# A lower bound that keeps the on-site repulsion, by freezing one spin at a time: the π electrons of the molecule N=C1CO1 with its C2–C3 bond stretched to 2.00 Å

The molecule C₂H₃NO (SMILES N=C1CO1, with its heavy atoms numbered from the left), with its C2–C3 bond stretched from 1.44 to 2.00 Å. Bond lengths in Å: N–C2 1.21. We keep 4 electrons in 3 atom-centred combinations of RHF/6-31G orbitals, and freeze the other 26. They are 1 = p(N), 2 = p(C2), 3 = p(O). Only the Coulomb integrals (pp|qq) are kept, and the mean field of the others is included in h.

H = Σ h_pq E_pq + ½ Σ (pq|rs) (E_pq E_rs − δ_qr E_ps), where E_pq = a†_p↑ a_q↑ + a†_p↓ a_q↓. It is defined by these rounded integrals, in units of 5 millihartree, with h_pq = h_qp and (pq|rs) = (qp|rs) = (rs|pq). Any others are zero.
h11 = −291, h22 = −314, h33 = −373, h12 = −36, h13 = 7, h23 = −33
(11|11) = 145, (11|22) = 73, (11|33) = 41, (22|22) = 132, (22|33) = 73, (33|33) = 164

Proved bounds are rounded outwards, gaps and percentages come from the printed bounds, and a number after “at most” is rounded up. Means, estimates and other approximate numbers below are rounded one at a time, so a list of them can miss its exact total in the last digit, and one that shows as zero may just be small.

The aim is to bound the lowest energy E of 4 electrons from below, by an argument whose matrices have only one row for each orbital. Write n1 = E_11, T12 = E_12 + E_21 and so on, and |A|² = A†A.

## A trial state

For an upper bound use a Gutzwiller state ψ. Start from the determinant with these molecular orbitals, given as unnormalized combinations of orbitals 1 to 3:
two electrons in each of (−1, 2, 10) and (2, 1, 0)
Expand it in occupations of the original orbitals, and multiply each term by g_p for every doubly occupied p, with g = (0.5, 0.9, 0.6).
Summing exactly over its 9 determinants gives, for the occupations and the main hops,
⟨n1⟩ ≈ 1.30, ⟨n2⟩ ≈ 0.87, ⟨n3⟩ ≈ 1.83, ⟨T12⟩ ≈ 1.67, ⟨T23⟩ ≈ 0.87
The one-electron part of H has the mean −1427.485 and the repulsion 472.091, both rounded up, so E ≤ −955.39.

## Dropping the fluctuations

Measure the charges from round values near their means, δn = n − (1.3, 0.9, 1.8), and let W = ½ Σ (pp|qq) δn_p δn_q, summed over all p and q. Then
H − W = −741.275 − 35.5 n1 − 34.9 n2 − 40.8 n3 − 36 T12 + 7 T13 − 33 T23
Call the matrix of this one-electron operator F. Its eigenvalues, rounded down and checked exactly, are −81.86, −45.34 and 15.98. The Coulomb matrix (pp|qq) is positive definite, so dropping W and filling the lowest levels gives Onsager's bound, E ≥ −741.275 − 2·81.86 − 2·45.34 = −995.675.

That is about 40.29 below the upper bound, and ⟨W⟩ in ψ accounts for 30.39 of it, because hopping keeps the charges fluctuating:
⟨δn1²⟩ ≈ 0.32, ⟨δn2²⟩ ≈ 0.37, ⟨δn3²⟩ ≈ 0.15

## How much on-site repulsion can be kept

The next argument can handle on-site terms ½ u_p δn_p², so take as much of them out of W as leaves the rest a sum of squares. Then Σ u_p c_p² can't exceed Σ (pp|qq) c_p c_q for any charges c that add up to zero. The tightest limits from moving one charge between two orbitals, along with the tightest for each orbital, are
u1 + u2 ≤ 131, u2 + u3 ≤ 150
W is smallest on a pattern of charges near c = (−1, 2, −1), which gives the limit u1 + 4 u2 + u3 ≤ 335.
Each unit of u_p gains about ½ ⟨δn_p²⟩, and the estimates here use unrounded values. Equal values can go up to about 55.3, for an estimated gain of 23.1. By this estimate, it is better to spend where the fluctuation is largest for its coefficient in these limits. Within the limits from every possible c, we maximize a weighted sum of the √(u_p + ū), where ū is the limit for equal values. We try weighting by the fluctuations, and then by how fast each u_p raises the next argument's bound, and keep the u with the higher bound. Tuning numerically gives
u = (102, 26, 122), with an estimated gain of 29.8.
The δn add up to zero, so eliminate δn3 from W′ = W − ½ Σ u_p δn_p² and complete the square in each of the others in turn. The weights are about 1.5 and 0.83, both positive, so W′ ≥ 0, and dropping it leaves a Hubbard model.

## Freezing one spin at a time

Let z_p = n_p − 1 and s_pσ = 2 a†_pσ a_pσ − 1, which is ±1. Then ½ u_p z_p² = Δ_p (1 + s_p↑ s_p↓), with Δ = u/4. Following Langer and Mattis, give half of this interaction to each spin. The up electrons then move in a potential ±Δ_p that the down electrons set:
K↑ = Σ M_pq (a†_p↑ a_q↑ − ½ δ_pq), with M_pq = f_pq + δ_pq Δ_p s_p↓,
and likewise for K↓. Off the diagonal, f = F. On it, f_pp = F_pp − u_p z̄_p − μ − v_p, where z̄ = z − δn is roughly the mean of z, and μ is a chemical potential, which is tuned, and usually puts zero between the filled and empty eigenvalues of f, or near a half-filled one. The terms v_p z_p are held back to cancel ones that the squares will produce, so v is adjusted to match those, both before and after the squares are rounded. Take
Δ = (25.5, 6.5, 30.5)
z̄ = (0.3, −0.1, 0.8)
μ = −23
v = (−10.9, 0.7, −25.3)
Then f has the diagonal (−32.2, −10, −90.1). The constant gains tr F + Σ Δ + ½ Σ u z̄² + μ Σ z, and becomes −741.275 − 111.2 + 62.5 + 43.76 − 23 = −769.215. So
H ≥ K↑ + K↓ − 769.215 − 10.9 z1 + 0.7 z2 − 25.3 z3

For two vectors χ and φ, let C = Σ χ_p a_p↑ and B = Σ (Mφ)_p a_p↑. The s_p↓ commute with every a_q↑, so B†B + BB† is just |Mφ|², and the terms with six fermion operators cancel between these two squares:
|wC + B|² + |wC† − B†|² = w² |χ|² + |Mφ|² + w ([C†, B] + [B†, C])
If the χ and φ run over dual bases, the commutators add up to 4K↑. Since s² = 1, |Mφ|² = φ·Qφ + 2 Σ Δ_p φ_p (fφ)_p s_p↓, where Q = f² + Δ². So, dividing by 4w and adding the two spins,
K↑ + K↓ ≥ −Σ (w |χ|² + φ·Qφ/w)/2 − Σ r_p z_p, with r_p = Δ_p Σ φ_p (fφ)_p/w,
where the unlabelled sums run over the basis, and each member has its own w > 0. Call the first sum the cost. The lower triangle of Q, rounded, is
1: 3032
2: 1288, 2527
3: 332, 3051, 10186

## Choosing the basis

The simplest choice makes χ = φ each orbital in turn, with w = √Q_pp. The cost is then about 55.1 + 50.3 + 100.9 = 206.3, which would give about −975.5 if the terms in z still cancelled. That wastes the off-diagonal part of Q. Replacing the basis vector φ⁽ᵏ⁾ by φ⁽ᵏ⁾ − x φ⁽ʲ⁾, and χ⁽ʲ⁾ by χ⁽ʲ⁾ + x χ⁽ᵏ⁾, keeps the bases dual. To second order it is best at x = Q_jk/(w_j (w_j + w_k)), where it gains Q_jk²/(2 w_j w_k (w_j + w_k)). These are the pairs with a Q_jk that is not rounded to zero, or the twelve largest if there are more, worked out from the unrounded Q.

| j, k | x | estimated gain |
| --- | --- | --- |
| 1, 2 | 0.22 | 2.85 |
| 1, 3 | 0.04 | 0.06 |
| 2, 3 | 0.40 | 6.07 |

No basis can bring the cost below the trace of √Q, which is about 195.6. That is reached when Σ w χχᵀ = √Q, so take the χ from completing squares in √Q, which to first order gives the x above. We choose the basis before the last adjustment of v, and so with a Q slightly different from the one shown. The dual vectors φ form a triangular matrix. Round it to one decimal, move entries below its diagonal by 0.1 where that lowers the cost, and drop those that gain almost nothing. The χ are then the exact duals of the φ, and are shown rounded. Each w is near √(φ·Qφ/|χ|²), and each cost (w |χ|² + φ·Qφ/w)/2 is rounded up.

| φ | χ | φ·Qφ | w | cost |
| --- | --- | --- | --- | --- |
| (1, 0, 0) | (1, 0.2, 0) | 3032 | 54 | 56.16 |
| (−0.2, 1, 0) | (0, 1, 0.5) | 2133.3 | 41 | 51.65 |
| (0.1, −0.5, 1) | (0, 0, 1) | 7735 | 88 | 87.95 |

They give r ≈ (−10.897, 0.723, −25.266). Since |z_p| ≤ 1, what is left of Σ (v_p − r_p) z_p is at least −0.06. Hence
E ≥ −769.215 − 56.16 − 51.65 − 87.95 − 0.06 = −965.035
which closes 76% of the gap between Onsager's bound and the upper bound.

## Where the slack is

The lower bound is at most 9.65 below the upper bound. Evaluating each nonnegative part in ψ shows where that slack lies.

| part | slack |
| --- | --- |
| W′, the repulsion that was dropped | 0.57 |
| the squares of the first row | 2.78 |
| the squares of the second row | 0.47 |
| the squares of the third row | 5.76 |
| rounding, and the leftover terms in z | 0.05 |
| rounding of the total and of the rows above | 0.02 |

## Result

So, rounding outwards, −965.04 ≤ E ≤ −955.39 is proved for this Hamiltonian. The window is 9.65 wide (about 48 millihartree). Diagonalizing in floating point gives E ≈ −955.50, which isn't part of the proof.

# The same method for 8 electrons in 7 orbitals of acrylamide with its H6–C1–C2–C3 dihedral at 50°

Acrylamide (C₃H₅NO, SMILES C=CC(N)=O, with its heavy atoms numbered from the left), turned about its C1–C2 bond so that the dihedral H6–C1–C2–C3 is 50° (from 0°). Bond lengths in Å: C1–C2 1.32; C2–C3 1.49; C2–H8 1.08. We keep 8 electrons in 7 atom-centred combinations of RHF/6-31G orbitals, and freeze the other 30. They are 1 = sp(C2→C3), 2 = sp(C3→C2), 3 = sp(C2→H8), 4 = s(H8), 5 = p(N), 6 = p(C1), 7 = p(C2). Only the Coulomb integrals (pp|qq) and the larger exchange integrals (pq|pq) are kept, and the mean field of the others is included in h.

H = Σ h_pq E_pq + ½ Σ (pq|rs) (E_pq E_rs − δ_qr E_ps), where E_pq = a†_p↑ a_q↑ + a†_p↓ a_q↓. It is defined by these rounded integrals, in units of 10 millihartree, with h_pq = h_qp and (pq|rs) = (qp|rs) = (rs|pq). Any others are zero.
h11 = −339, h22 = −298, h33 = −337, h44 = −251, h55 = −246, h66 = −210, h77 = −313, h12 = −48, h13 = −8, h14 = −3, h16 = −6, h17 = 1, h23 = −4, h24 = −7, h25 = 1, h26 = 2, h27 = −6, h34 = −42, h35 = −1, h36 = 6, h37 = −1, h46 = −2, h47 = 6, h57 = −5, h67 = −15
(11|11) = 80, (11|22) = 51, (11|33) = 65, (11|44) = 37, (11|55) = 25, (11|66) = 32, (11|77) = 60, (22|22) = 84, (22|33) = 38, (22|44) = 26, (22|55) = 34, (22|66) = 24, (22|77) = 39, (33|33) = 82, (33|44) = 50, (33|55) = 22, (33|66) = 32, (33|77) = 61, (44|44) = 82, (44|55) = 20, (44|66) = 23, (44|77) = 38, (55|55) = 60, (55|66) = 15, (55|77) = 22, (66|66) = 60, (66|77) = 33, (77|77) = 60
(13|13) = 6, (17|17) = 7, (37|37) = 7

The aim is to bound the lowest energy E of 8 electrons from below, by an argument whose matrices have only one row for each orbital.

## A trial state

For an upper bound use a Gutzwiller state ψ. Start from the determinant with these molecular orbitals, given as unnormalized combinations of orbitals 1 to 7:
two electrons in each of (48, 50, 0, 0, 0, 0, 1), (0, 0, 25, 22, 0, 0, 0), (0, 0, 0, 0, 50, −3, 1) and (0, 0, 0, 0, 1, 25, 19)
Expand it in occupations of the original orbitals, and multiply each term by g_p for every doubly occupied p, with g = (0.85, 0.85, 0.85, 0.8, 0.7, 0.4, 1).
Summing exactly over its 196 determinants gives, for the occupations and the main hops,
⟨n1⟩ ≈ 0.97, ⟨n2⟩ ≈ 1.03, ⟨n3⟩ ≈ 1.13, ⟨n4⟩ ≈ 0.87, ⟨n5⟩ ≈ 1.99, ⟨n6⟩ ≈ 0.90, ⟨n7⟩ ≈ 1.11, ⟨T12⟩ ≈ 1.97, ⟨T13⟩ ≈ 0.00, ⟨T16⟩ ≈ −0.02, ⟨T17⟩ ≈ 0.02, ⟨T24⟩ ≈ 0.00, ⟨T27⟩ ≈ 0.02, ⟨T34⟩ ≈ 1.95, ⟨T36⟩ ≈ 0.00, ⟨T37⟩ ≈ 0.00, ⟨T47⟩ ≈ 0.00, ⟨T57⟩ ≈ 0.17, ⟨T67⟩ ≈ 1.79
The one-electron part of H has the mean −2464.75 and the repulsion 987.23, both rounded up, so E ≤ −1477.52.

## Dropping the fluctuations

Measure the charges from round values near their means, δn = n − (1, 1, 1.1, 0.9, 2, 0.9, 1.1), and let W = ½ Σ (pp|qq) δn_p δn_q, summed over all p and q. Each exchange integral contributes ½ (pq|pq)(T_pq² − n_p − n_q) to H. Centre its square in the same way, and let
X = 3 T13² + 3.5 T17² + 3.5 T37²
Then
H − W − X = −1247.43 − 4.9 n1 − 7.3 n2 − 6.4 n3 + 2.3 n4 − 17.1 n5 − 7.8 n6 − 10 n7 − 48 T12 − 8 T13 − 3 T14 − 6 T16 + T17 − 4 T23 − 7 T24 + T25 + 2 T26 − 6 T27 − 42 T34 − T35 + 6 T36 − T37 − 2 T46 + 6 T47 − 5 T57 − 15 T67
Its eigenvalues, rounded down and checked exactly, are −61.33, −39.61, −23.71, −15.37, 3.96, 36.99 and 47.83. The Coulomb matrix (pp|qq) is positive definite, so dropping W and X and filling the lowest levels gives Onsager's bound, E ≥ −1247.43 − 2·61.33 − 2·39.61 − 2·23.71 − 2·15.37 = −1527.47.

That is about 49.95 below the upper bound, and ⟨W⟩ in ψ accounts for 33.87 of it, because hopping keeps the charges fluctuating:
⟨δn1²⟩ ≈ 0.42, ⟨δn2²⟩ ≈ 0.42, ⟨δn3²⟩ ≈ 0.40, ⟨δn4²⟩ ≈ 0.40, ⟨δn5²⟩ ≈ 0.01, ⟨δn6²⟩ ≈ 0.29, ⟨δn7²⟩ ≈ 0.29

## How much on-site repulsion can be kept

The next argument can handle on-site terms ½ u_p δn_p², so take as much of them out of W as leaves the rest a sum of squares. Then Σ u_p c_p² can't exceed Σ (pp|qq) c_p c_q for any charges c that add up to zero. The tightest limits from moving one charge between two orbitals, along with the tightest for each orbital, are
u1 + u2 ≤ 62, u1 + u3 ≤ 32, u1 + u7 ≤ 20, u2 + u5 ≤ 76, u3 + u4 ≤ 64, u3 + u7 ≤ 20, u6 + u7 ≤ 54
W is smallest on a pattern of charges near c = (−2, 0, −2, 0, 0, −1, 5), which gives the limit 4 u1 + 4 u3 + u6 + 25 u7 ≤ 234.
Equal values can go up to about 6.8, for an estimated gain of 7.5. Tuning numerically gives
u = (7, 36, 5, 40, 1, 38, 3), with an estimated gain of 24.0.
With these values, the rest of W is smallest on a pattern of charges near c = (2, −1, −1, 1, 0, 0, −1), which gives the limit 4 u1 + u2 + u3 + u4 + u7 ≤ 120.
The δn add up to zero, so eliminate δn7 from W′ = W − ½ Σ u_p δn_p² and complete the square in each of the others in turn. The weights are about 5.0, 9.5, 5.0, 1.8, 8.2 and 1.0, all positive, so W′ ≥ 0, and dropping it leaves a Hubbard model.

## Freezing one spin at a time

Take
Δ = (1.75, 9, 1.25, 10, 0.25, 9.5, 0.75)
z̄ = (0, 0, 0.1, −0.1, 1, −0.1, 0.1)
μ = −7
v = (0.1, −0.2, −0.2, 1.2, −0.2, 1, −0.1)
Then f has the diagonal (2, −0.1, 0.3, 12.1, −10.9, 2, −3.2). The constant gains tr F + Σ Δ + ½ Σ u z̄² + μ Σ z, and becomes −1247.43 − 51.2 + 32.5 + 0.93 − 7 = −1272.2. So
H ≥ K↑ + K↓ − 1272.2 + 0.1 z1 − 0.2 z2 − 0.2 z3 + 1.2 z4 − 0.2 z5 + z6 − 0.1 z7

The lower triangle of Q, rounded, is
1: 2421
2: −56, 2491
3: 263, 694, 1884
4: 648, 188, −487, 2108
5: −45, 23, 12, 5, 146
6: −177, 372, 153, −366, 71, 399
7: 367, −101, −318, 164, 66, −18, 335

## Choosing the basis

The simplest choice makes χ = φ each orbital in turn, with w = √Q_pp. The cost is then about 49.2 + 49.9 + 43.4 + 45.9 + 12.1 + 20.0 + 18.3 = 238.8, which would give about −1511.0 if the terms in z still cancelled. That wastes the off-diagonal part of Q. These are the pairs with a Q_jk that is not rounded to zero, or the twelve largest if there are more, worked out from the unrounded Q.

| j, k | x | estimated gain |
| --- | --- | --- |
| 1, 3 | 0.06 | 0.17 |
| 1, 4 | 0.14 | 0.98 |
| 1, 6 | −0.05 | 0.23 |
| 1, 7 | 0.11 | 1.11 |
| 2, 3 | 0.15 | 1.19 |
| 2, 4 | 0.04 | 0.08 |
| 2, 6 | 0.11 | 0.99 |
| 3, 4 | −0.13 | 0.67 |
| 3, 6 | 0.06 | 0.21 |
| 3, 7 | −0.12 | 1.03 |
| 4, 6 | −0.12 | 1.11 |
| 4, 7 | 0.06 | 0.25 |

No basis can bring the cost below the trace of √Q, which is about 228.6. That is reached when Σ w χχᵀ = √Q, so take the χ from completing squares in √Q, which to first order gives the x above.

| φ | χ | φ·Qφ | w | cost |
| --- | --- | --- | --- | --- |
| (1, 0, 0, 0, 0, 0, 0) | (1, 0, 0.1, 0.18, 0, −0.018, 0.09) | 2421 | 48 | 50.44 |
| (0, 1, 0, 0, 0, 0, 0) | (0, 1, 0.2, 0.06, 0, 0.094, −0.02) | 2491 | 49 | 51.22 |
| (−0.1, −0.2, 1, 0, 0, 0, 0) | (0, 0, 1, −0.2, 0, 0.02, −0.1) | 1675 | 40 | 41.95 |
| (−0.2, −0.1, 0.2, 1, 0, 0, 0) | (0, 0, 0, 1, 0, −0.1, 0) | 1763 | 42 | 42.2 |
| (0, 0, 0, 0, 1, 0, 0) | (0, 0, 0, 0, 1, 0.2, 0.2) | 145.9 | 12 | 12.56 |
| (0, −0.1, 0, 0.1, −0.2, 1, 0) | (0, 0, 0, 0, 0, 1, 0) | 272.04 | 16 | 16.51 |
| (−0.1, 0, 0.1, 0, −0.2, 0, 1) | (0, 0, 0, 0, 0, 0, 1) | 213 | 15 | 14.6 |

They give r ≈ (0.068, −0.156, −0.178, 1.185, −0.224, 0.950, −0.120). Since |z_p| ≤ 1, what is left of Σ (v_p − r_p) z_p is at least −0.21. Hence
E ≥ −1272.2 − 50.44 − 51.22 − 41.95 − 42.2 − 12.56 − 16.51 − 14.6 − 0.21 = −1501.89
which closes 51% of the gap between Onsager's bound and the upper bound.

## Where the slack is

The lower bound is at most 24.37 below the upper bound.

| part | slack |
| --- | --- |
| W′, the repulsion that was dropped | 9.90 |
| X, the exchange squares | 9.98 |
| the squares of the first row | 0.54 |
| the squares of the second row | 0.20 |
| the squares of the third row | 0.73 |
| the squares of the fourth row | 0.29 |
| the squares of the fifth row | 0.34 |
| the squares of the sixth row | 0.75 |
| the squares of the seventh row | 1.39 |
| rounding, and the leftover terms in z | 0.25 |

## Result

So −1501.89 ≤ E ≤ −1477.52 is proved for this Hamiltonian. The window is 24.37 wide (about 244 millihartree). Diagonalizing in floating point gives E ≈ −1478.58, which isn't part of the proof.

# The same method for 8 electrons in 8 orbitals of 1,2,4,5-tetrazine

1,2,4,5-tetrazine (C₂H₂N₄, SMILES c1nncnn1, with its heavy atoms numbered from the left). Bond lengths in Å: C1–N2, N3–C4, C4–N5, C1–N6 1.32; N2–N3, N5–N6 1.30; C4–H8 1.08. We keep 8 electrons in 8 atom-centred combinations of RHF/6-31G orbitals, and freeze the other 34. They are 1 = sp(C4→H8), 2 = s(H8), 3 = p(C1), 4 = p(N2), 5 = p(N3), 6 = p(N5), 7 = p(N6), 8 = p(C4). Only the Coulomb integrals (pp|qq) and the larger exchange integrals (pq|pq) are kept, and the mean field of the others is included in h.

H = Σ h_pq E_pq + ½ Σ (pq|rs) (E_pq E_rs − δ_qr E_ps), where E_pq = a†_p↑ a_q↑ + a†_p↓ a_q↓. It is defined by these rounded integrals, in units of 5 millihartree, with h_pq = h_qp and (pq|rs) = (qp|rs) = (rs|pq). Any others are zero.
h11 = −591, h22 = −441, h33 = −424, h44 = −459, h55 = −500, h66 = −500, h77 = −459, h88 = −560, h12 = −85, h13 = 1, h14 = −1, h15 = 3, h16 = 3, h17 = −1, h18 = 2, h23 = 2, h25 = −2, h26 = −2, h28 = −1, h34 = −30, h35 = 1, h36 = 1, h37 = −30, h38 = −2, h45 = −31, h46 = −1, h47 = 2, h48 = 1, h56 = 2, h57 = −1, h58 = −30, h67 = −31, h68 = −30, h78 = 1
(11|11) = 167, (11|22) = 102, (11|33) = 37, (11|44) = 41, (11|55) = 65, (11|66) = 65, (11|77) = 41, (11|88) = 126, (22|22) = 164, (22|33) = 28, (22|44) = 32, (22|55) = 47, (22|66) = 47, (22|77) = 32, (22|88) = 76, (33|33) = 126, (33|44) = 69, (33|55) = 44, (33|66) = 44, (33|77) = 69, (33|88) = 39, (44|44) = 149, (44|55) = 72, (44|66) = 39, (44|77) = 44, (44|88) = 44, (55|55) = 149, (55|66) = 44, (55|77) = 39, (55|88) = 69, (66|66) = 149, (66|77) = 72, (66|88) = 69, (77|77) = 149, (77|88) = 44, (88|88) = 126
(18|18) = 15

The aim is to bound the lowest energy E of 8 electrons from below, by an argument whose matrices have only one row for each orbital.

## A trial state

For an upper bound use a Gutzwiller state ψ. Start from the determinant with these molecular orbitals, given as unnormalized combinations of orbitals 1 to 8:
two electrons in each of (50, 45, −1, 0, −1, −1, 0, −1), (0, 0, 30, 50, 32, −16, 2, −1), (0, 0, 30, 2, −16, 32, 50, −1) and (−1, 2, −18, −1, 38, 38, −1, 50)
Expand it in occupations of the original orbitals, and multiply each term by g_p for every doubly occupied p, with g = (0.95, 0.75, 0.7, 0.6, 0.6, 0.6, 0.6, 0.7).
Summing exactly over its 4624 determinants gives, for the occupations and the main hops,
⟨n1⟩ ≈ 1.18, ⟨n2⟩ ≈ 0.82, ⟨n3⟩ ≈ 0.95, ⟨n4⟩ ≈ 1.02, ⟨n5⟩ ≈ 1.02, ⟨n6⟩ ≈ 1.02, ⟨n7⟩ ≈ 1.02, ⟨n8⟩ ≈ 0.96, ⟨T12⟩ ≈ 1.94, ⟨T18⟩ ≈ −0.06, ⟨T34⟩ ≈ 1.24, ⟨T37⟩ ≈ 1.24, ⟨T45⟩ ≈ 1.22, ⟨T58⟩ ≈ 1.24, ⟨T67⟩ ≈ 1.22, ⟨T68⟩ ≈ 1.24
The one-electron part of H has the mean −4348.04 and the repulsion 1657.89, both rounded up, so E ≤ −2690.15.

## Dropping the fluctuations

Measure the charges from round values near their means, δn = n − (1.2, 0.8, 1, 1, 1, 1, 1, 1), and let W = ½ Σ (pp|qq) δn_p δn_q, summed over all p and q. Each exchange integral contributes ½ (pq|pq)(T_pq² − n_p − n_q) to H. Centre its square in the same way, and let
X = 7.5(T18 + 0.1)²
Then
H − W − X = −2155.315 − 25 n1 − 7.4 n2 − 29.2 n3 − 41.7 n4 − 41.9 n5 − 41.9 n6 − 41.7 n7 − 27.5 n8 − 85 T12 + T13 − T14 + 3 T15 + 3 T16 − T17 + 0.5 T18 + 2 T23 − 2 T25 − 2 T26 − T28 − 30 T34 + T35 + T36 − 30 T37 − 2 T38 − 31 T45 − T46 + 2 T47 + T48 + 2 T56 − T57 − 30 T58 − 31 T67 − 30 T68 + T78
Its eigenvalues, rounded down and checked exactly, are −101.85, −96.94, −73.81, −62, −13.8, −5.14, 27.64 and 69.55. The Coulomb matrix (pp|qq) is positive definite, so dropping W and X and filling the lowest levels gives Onsager's bound, E ≥ −2155.315 − 2·101.85 − 2·96.94 − 2·73.81 − 2·62 = −2824.515.

That is about 134.37 below the upper bound, and ⟨W⟩ in ψ accounts for 105.44 of it, because hopping keeps the charges fluctuating:
⟨δn1²⟩ ≈ 0.41, ⟨δn2²⟩ ≈ 0.41, ⟨δn3²⟩ ≈ 0.36, ⟨δn4²⟩ ≈ 0.33, ⟨δn5²⟩ ≈ 0.33, ⟨δn6²⟩ ≈ 0.33, ⟨δn7²⟩ ≈ 0.33, ⟨δn8²⟩ ≈ 0.36

## How much on-site repulsion can be kept

The next argument can handle on-site terms ½ u_p δn_p², so take as much of them out of W as leaves the rest a sum of squares. Then Σ u_p c_p² can't exceed Σ (pp|qq) c_p c_q for any charges c that add up to zero. The tightest limits from moving one charge between two orbitals, along with the tightest for each orbital, are
u1 + u2 ≤ 127, u1 + u8 ≤ 41, u2 + u8 ≤ 138, u3 + u4 ≤ 137, u3 + u7 ≤ 137, u5 + u8 ≤ 137, u6 + u8 ≤ 137
W is smallest on a pattern of charges near c = (−5, 1, 0, 0, −1, −1, 0, 6), which gives the limit 25 u1 + u2 + u5 + u6 + 36 u8 ≤ 1049.
Equal values can go up to about 16.1, for an estimated gain of 23.1. Tuning numerically gives
u = (14, 84, 40, 56, 60, 60, 56, 2), with an estimated gain of 66.2.
With these values, the rest of W is smallest on a pattern of charges near c = (−1, 1, −1, 1, −1, −1, 1, 1), which gives the limit u1 + u2 + u3 + u4 + u5 + u6 + u7 + u8 ≤ 383.
The δn add up to zero, so eliminate δn8 from W′ = W − ½ Σ u_p δn_p² and complete the square in each of the others in turn. The weights are about 13, 14, 37, 17, 7.3, 17 and 2.7, all positive, so W′ ≥ 0, and dropping it leaves a Hubbard model.

## Freezing one spin at a time

Take
Δ = (3.5, 21, 10, 14, 15, 15, 14, 0.5)
z̄ = (0.2, −0.2, 0, 0, 0, 0, 0, 0)
μ = −37
v = (−0.6, 4.1, 0.7, −1.4, −1.3, −1.4, −0.6, 0)
Then f has the diagonal (9.8, 42.3, 7.1, −3.3, −3.6, −3.5, −4.1, 9.5). The constant gains tr F + Σ Δ + ½ Σ u z̄² + μ Σ z, and becomes −2155.315 − 256.3 + 93 + 1.96 = −2316.655. So
H ≥ K↑ + K↓ − 2316.655 − 0.6 z1 + 4.1 z2 + 0.7 z3 − 1.4 z4 − 1.3 z5 − 1.4 z6 − 0.6 z7

The lower triangle of Q, rounded, is
1: 7355
2: −4439, 9468
3: −88, 12, 1961
4: −134, 88, −209, 2075
5: 213, −304, 1025, 147, 2118
6: 213, −305, 1025, −180, 962, 2117
7: −133, 88, −185, 949, −179, 169, 2081
8: −89, 22, −155, 1028, −268, −271, 1027, 1898

## Choosing the basis

The simplest choice makes χ = φ each orbital in turn, with w = √Q_pp. The cost is then about 85.8 + 97.3 + 44.3 + 45.6 + 46.0 + 46.0 + 45.6 + 43.6 = 454.2, which would give about −2770.9 if the terms in z still cancelled. That wastes the off-diagonal part of Q. These are the pairs with a Q_jk that is not rounded to zero, or the twelve largest if there are more, worked out from the unrounded Q.

| j, k | x | estimated gain |
| --- | --- | --- |
| 1, 2 | −0.28 | 6.45 |
| 1, 6 | 0.02 | 0.04 |
| 2, 5 | −0.02 | 0.07 |
| 2, 6 | −0.02 | 0.07 |
| 3, 5 | 0.26 | 2.85 |
| 3, 6 | 0.26 | 2.85 |
| 4, 7 | 0.23 | 2.38 |
| 4, 8 | 0.25 | 2.99 |
| 5, 6 | 0.23 | 2.37 |
| 5, 8 | −0.06 | 0.20 |
| 6, 8 | −0.07 | 0.20 |
| 7, 8 | 0.25 | 2.98 |

No basis can bring the cost below the trace of √Q, which is about 430.3. That is reached when Σ w χχᵀ = √Q, so take the χ from completing squares in √Q, which to first order gives the x above.

| φ | χ | φ·Qφ | w | cost |
| --- | --- | --- | --- | --- |
| (1, 0, 0, 0, 0, 0, 0, 0) | (1, −0.3, 0, 0, 0, 0, 0, 0) | 7355 | 82 | 89.54 |
| (0.3, 1, 0, 0, 0, 0, 0, 0) | (0, 1, 0, 0, 0, 0, 0, 0) | 7467 | 86 | 86.42 |
| (0, 0, 1, 0, 0, 0, 0, 0) | (0, 0, 1, −0.1, 0.29, 0.258, −0.023, 0.021) | 1961.4 | 41 | 47.74 |
| (0, 0, 0.1, 1, 0, 0, 0, 0) | (0, 0, 0, 1, 0.1, 0.02, 0.192, 0.226) | 2053 | 43 | 47.49 |
| (0, 0, −0.3, −0.1, 1, 0, 0, 0) | (0, 0, 0, 0, 1, 0.2, −0.08, −0.136) | 1658.6 | 39 | 42.03 |
| (0, 0, −0.2, 0, −0.2, 1, 0, 0) | (0, 0, 0, 0, 0, 1, 0.1, −0.08) | 1568 | 39 | 39.93 |
| (0, 0, 0, −0.2, 0.1, −0.1, 1, 0) | (0, 0, 0, 0, 0, 0, 1, 0.2) | 1725 | 41 | 42.36 |
| (0, 0, −0.1, −0.2, 0.1, 0.1, −0.2, 1) | (0, 0, 0, 0, 0, 0, 0, 1) | 1267.6 | 36 | 35.61 |

They give r ≈ (−0.584, 4.102, 0.675, −1.332, −1.326, −1.464, −0.607, 0.046). Since |z_p| ≤ 1, what is left of Σ (v_p − r_p) z_p is at least −0.26. Hence
E ≥ −2316.655 − 89.54 − 86.42 − 47.74 − 47.49 − 42.03 − 39.93 − 42.36 − 35.61 − 0.26 = −2748.035
which closes 57% of the gap between Onsager's bound and the upper bound.

## Where the slack is

The lower bound is at most 57.89 below the upper bound.

| part | slack |
| --- | --- |
| W′, the repulsion that was dropped | 39.26 |
| X, the exchange squares | 7.56 |
| the squares of the first row | 0.75 |
| the squares of the second row | 0.48 |
| the squares of the third row | 1.81 |
| the squares of the fourth row | 1.37 |
| the squares of the fifth row | 1.25 |
| the squares of the sixth row | 1.22 |
| the squares of the seventh row | 1.18 |
| the squares of the eighth row | 2.68 |
| rounding, and the leftover terms in z | 0.30 |
| rounding of the total and of the rows above | 0.03 |

## Result

So, rounding outwards, −2748.04 ≤ E ≤ −2690.15 is proved for this Hamiltonian. The window is 57.89 wide (about 289 millihartree). Diagonalizing in floating point gives E ≈ −2695.88, which isn't part of the proof.